Thermal correlation of the spin-½ Heisenberg antiferromagnet in a field on the dual bow-tie lattice at T = 8

The infinite dual bow-tie lattice has sites A, B and C in each cell (x,y). The bonds are A–B, A–B(1,0), A–C(0,−1), B–C, B–C(−1,0) and their translates, where a bare letter means cell 0. Each site has Pauli matrices σ = (X, Y, Z), and H is the sum of σᵢ·σⱼ over bonds and −Zᵢ over sites. Bound ⟨Z₁Z₂⟩, where spin 1 is on A and spin 2 is on B, in any equilibrium state at temperature T = 8 that has all of H's symmetries.

Bounds are rounded outwards (lower ones down, upper ones up), unless marked "about". Gaps come from the printed numbers.

In equilibrium no local operator a can lower the free energy, which gives the energy–entropy balance ⟨a†[H,a]⟩/T ≥ ⟨a†a⟩ ln(⟨a†a⟩/⟨aa†⟩). The right side is convex, and so at least its tangent (1 + t)⟨a†a⟩ − c⟨aa†⟩ whenever c ≥ eᵗ.

Number the nearby sites 3 = B(1,0), 4 = C(0,−1), 5 = A(−1,0), 6 = C, 7 = C(−1,0). Then [H, X₁] = −2iZ₁Y₂ + 2iY₁Z₂ − 2iZ₁Y₃ + 2iY₁Z₃ − 2iZ₁Y₄ + 2iY₁Z₄ − 2iY₁ and [H, Z₁] = −2iY₁X₂ + 2iX₁Y₂ − 2iY₁X₃ + 2iX₁Y₃ − 2iY₁X₄ + 2iX₁Y₄, and so on. Symmetry, with complex conjugation, reduces the averages needed below to m₁ = ⟨Z₁Z₂⟩, m₂ = ⟨Z₂⟩, m₃ = ⟨X₁X₂⟩, m₄ = ⟨Z₁⟩, m₅ = ⟨X₁X₄⟩, m₆ = ⟨Z₁Z₄⟩, m₇ = ⟨Z₂Z₃⟩, m₈ = ⟨Z₂Z₄⟩, m₉ = ⟨Z₁Z₅⟩, m₁₀ = ⟨Z₁Z₆⟩ and m₁₁ = ⟨Z₁Z₇⟩. Each inequality is scaled to whole numbers.

For a lower bound:
a = X₁ + iY₁Z₂ has ⟨a†a⟩ = 2 − 2m₁, ⟨aa†⟩ = 2 + 2m₁ and ⟨a†[H,a]⟩ = 4 − 8m₁ − 4m₂ − 24m₃ + 4m₄ − 4m₅ − 4m₆ + 4m₇ + 4m₈, and with t = 1, c = 11/4 gives 4 + 17m₁ − m₂ − 6m₃ + m₄ − m₅ − m₆ + m₇ + m₈ ≥ 0.
As no m exceeds 1 in size, m₁ ≥ −16/17, about −0.941.

For an upper bound:
a = X₁X₂ + Y₁Y₂ has ⟨a†a⟩ = 2 − 2m₁, ⟨aa†⟩ = 2 − 2m₁ and ⟨a†[H,a]⟩ = −16m₁ − 16m₃ − 4m₅ − 4m₆ + 4m₇ + 4m₈ + 4m₉ + 4m₁₀ + 4m₁₁, and with t = 0, c = 1 gives −4m₁ − 4m₃ − m₅ − m₆ + m₇ + m₈ + m₉ + m₁₀ + m₁₁ ≥ 0.
a = X₂ − iY₂ has ⟨a†a⟩ = 2 + 2m₂, ⟨aa†⟩ = 2 − 2m₂ and ⟨a†[H,a]⟩ = 4 − 16m₁ + 4m₂ − 16m₃ − 16m₄, and with t = 1/4, c = 9/7 gives 2 − 7m₁ − 16m₂ − 7m₃ − 7m₄ ≥ 0.
a = X₂ + iY₂ has ⟨a†a⟩ = 2 − 2m₂, ⟨aa†⟩ = 2 + 2m₂ and ⟨a†[H,a]⟩ = −4 − 16m₁ + 4m₂ − 16m₃ + 16m₄, and with t = −1/4, c = 11/14 gives −3 − 14m₁ + 25m₂ − 14m₃ + 14m₄ ≥ 0.
a = X₂ + X₁ − iY₁Z₂ − iZ₁Y₂ has ⟨a†a⟩ = 4 + 4m₁, ⟨aa†⟩ = 4 − 4m₁ + 8m₃ and ⟨a†[H,a]⟩ = −16m₁ + 8m₂ − 32m₃ + 8m₄ − 8m₅ − 4m₆ − 4m₇ − 4m₈ − 4m₉ − 4m₁₀ − 4m₁₁, and with t = 1/2, c = 5/3 gives 4 − 88m₁ + 6m₂ + 56m₃ + 6m₄ − 6m₅ − 3m₆ − 3m₇ − 3m₈ − 3m₉ − 3m₁₀ − 3m₁₁ ≥ 0.
The positive operator (1 − Z₄)(1 − Z₁) gives 1 − 2m₄ + m₆ ≥ 0.
Added with weights 9, 9, 5, 3, 13, these make 28 − 433m₁ − m₂ − m₃ − m₄ − 27m₅ − 5m₆ ≥ 0. As no m exceeds 1 in size, m₁ ≤ 63/433, about 0.145.

Imposing this for every a on k connected sites, at 12 equally spaced t up to ±1.1, with stationarity and positive density matrices on k + 1 sites, is a semidefinite program. Gaps are relative to the size of the last interval's midpoint, −0.150.
k | shapes of k sites | unknown averages | m₁ ≥ | m₁ ≤ | gap | time
1 | 2 | 6 | −1.000 | 0.340 | 893% | 0.1 s
2 | 2 | 32 | −0.405 | 0.013 | 279% | 0.4 s
3 | 5 | 194 | −0.268 | −0.032 | 157% | 13 s

At k = 3, the range is [−0.978, 1.000] without the balance inequalities, [−0.783, −0.011] with only the negative t, [−0.269, −0.030] with only the positive t, and [−0.274, −0.030] with four t up to ±0.9. Leaving out stationarity gives [−0.270, −0.032]. At other temperatures, with the t spaced to suit, it is [−0.039, −0.024] at T = 32, [−0.096, −0.037] at T = 16, [−0.615, 0.024] at T = 4 and [−0.869, 0.088] at T = 2.